The dipole polarizability of a sextic sombrero well, in three dimensions

One particle moves in the 3D continuum with H = −½∇² + V and V = −5r² + 2r⁶. The positive function ψ = exp(−r⁴/2) solves Hψ = Eψ with E = 0, and so is the ground state. For W = r cos θ, bound α = 2⟨Wψ|(H − E)⁻¹|Wψ⟩/⟨ψ|ψ⟩ from both sides, using only averages in ψ. Bounds are rounded outwards. Widths are taken from the printed bounds; other table entries, intermediate steps and diagnostics use unrounded values.

As an exception, percentages come from the printed numbers.

The density ψ² has ⟨r²⟩ ≈ 0.739669 and ⟨r⁴⟩ ≈ 0.750000. With u = rψ′/ψ, ⟨u²⟩ ≈ 5.25000, ⟨u²r²⟩ ≈ 8.32127 and ⟨u²r⁴⟩ ≈ 14.4375, and by parts ⟨2urᵏ⟩ = −(k + 3)⟨rᵏ⟩. The angular factor Y = cos θ has mean square 1/3, and −r²∇²Y = 2Y.

For a trial response Fψ, the energy above E is ½⟨|∇F|²⟩, so Hylleraas's principle reads α ≥ ⟨4FW − |∇F|²⟩. With F = f(r)Y this is (1/3)⟨4fr − f′² − 2f²/r²⟩. The best multiple of r gives Kirkwood's α ≥ (1/3)×1.4793²/3.0000 ≈ 0.2431. Adding r³ gives the matrix [3.00000, 3.69834; 3.69834, 8.25000] and source v = (1.47934, 1.50000), so f = 0.6012 r − 0.08771 r³ and α ≥ (1/3)×0.757870 ≈ 0.25262.

From above, take any flow J that carries the induced charge, −∇·(ψ²J) = 2ψ²W. Then ⟨4FW − |∇F|²⟩ = ⟨|J|² − |J − ∇F|²⟩, so α ≤ ⟨|J|²⟩ (Thomson's principle), with no need for a gap. For J = aY r̂ + br∇Y, any a(r) fixes 2b = 2r² + ra′ + (2 + 2u)a, and α ≤ (1/3)⟨a² + 2b²⟩. A purely angular flow gives α ≤ (2/3)⟨r⁴⟩ ≈ 0.5001. For a = c, the bound is (1/6)[3.00000 − 2×4.43801c + Bc²], with B = 4×5.25000 − 6 ≈ 15.0000. At c ≈ 0.2959 it is α ≤ 0.2812. Two terms have B = [15.0000, 18.4917; 18.4917, 29.2500] and the source 3v, so a = 0.4814 − 0.1505 r² and α ≤ 0.25681.

With n terms on each side (powers 1, 3, 5, 7, … in f, and one lower in a):
n | ms | α ≥ | α ≤ | width/α
1 | 1 | 0.243 | 0.282 | 15%
2 | 2 | 0.2526 | 0.2569 | 1.7%
3 | 4 | 0.25317 | 0.25368 | 0.20%
4 | 8 | 0.253210 | 0.253272 | 0.024%
6 | 11 | 0.25321378 | 0.25321470 | 0.00036%
8 | 18 | 0.253213815 | 0.253213829 | 5.5×10⁻⁶%

Before rounding, the width is exactly ⟨|J − ∇F|²⟩. The flow accounts for 74% of it at n = 1 and 86% at n = 2. Kirkwood's value, 0.243160, is 4.0% too low. Read backwards with the last row, Unsöld's α ≤ 2⟨W²⟩/Δ limits the gap Δ from E to this channel's spectrum to at most 1.948.